Diffusion coefficient of an exclusion process with neighbour-dependent hopping

Each site of an infinite chain is empty (0) or holds a particle (1). Strings of adjacent sites change at these rates:
0100 ⇌ 0010: 1 both ways
1101 ⇌ 1011: 1 both ways
In equilibrium the sites are independent, and 0, 1 have probabilities 1/3, 2/3. Particles are conserved, so there is no gap: if nothing else is conserved, hydrodynamics predicts that a wave of small wave number k relaxes at the rate Dk². Bound the Green–Kubo coefficient D.

Bounds are rounded outwards (lower ones down, upper ones up). Percentages come from the printed bounds, and the one after “at least” is rounded down.

The density is 2/3, and the particle number's variance per site is χ = 2/9. By the Varadhan–Spohn formula, Dχ is the infimum of ΣPc(d + δG)². The sum is over the forward moves, of probability P, rate c and particle displacement d, and δG is the change in any weighted count G of local patterns. G = 0 gives Dχ ≤ (2/81) + (8/81) = 10/81, so D ≤ 5/9.

Upper bounds. Let N count a pattern, with * for any site. Scaling one count optimally removes b²/A, where b = ΣPc·d·δG and A = ΣPc·δG². For G = N(1*11) − N(11*1), the flux Pc splits by (d, δG) as (1, 0): 562/6561, (1, 1): 208/6561, (1, 2): 40/6561. The distinct gains from a pattern of up to 4 sites that contains no 0, alone or less its mirror image:
G | b | A | D ≤
N(1*11) | 16/729 | 112/2187 | 0.5133
N(1*11) − N(11*1) | 32/729 | 368/6561 | 0.4010

Lower bounds. Take other reversible rates a, of either sign, on the same moves, such that forward minus backward rates in a window equal h(window less its last site) − h(window less its first). Then ΣPa·δG = 0 for every G, and Cauchy–Schwarz gives Dχ ≥ (ΣPad)²/Σ(Pa²/c).
With each rule padded to 4 sites, take a = −1 for 0100→0010, 1 for 1101→1011. Then h = −[*1*] + [*11] − [1*1] + [11*], where brackets test a pattern. So Dχ ≥ (2/27)²/(10/81), and D ≥ 1/5.

Optimizing over all patterns, or all such rates, within a window:
sites | independent choices of a | D ≥ | D ≤ | seconds
2 | – | – | 0.5556 | <0.01
3 | – | – | 0.5556 | <0.01
4 | 1 | 0.2000 | 0.4010 | <0.01
5 | – | – | 0.3634 | <0.01
6 | 1 | 0.2000 | 0.3283 | 0.02
7 | – | – | 0.3075 | 0.07
8 | 2 | 0.2000 | 0.2914 | 0.4
10 | 4 | 0.2000 | – | 1

So 0.2000 ≤ D ≤ 0.2914, a width of 31% of the upper bound. The uncorrelated estimate G = 0 is too high by at least 90%. With the same rates at other densities (a on 8 sites, G on 7):
density | bound from G = 0 | D ≥ | D ≤
2/11 | 0.7025 | 0.5764 | 0.6043
2/5 | 0.5200 | 0.07692 | 0.2213
6/7 | 0.7552 | 0.6756 | 0.6914
18/19 | 0.9003 | 0.8892 | 0.8908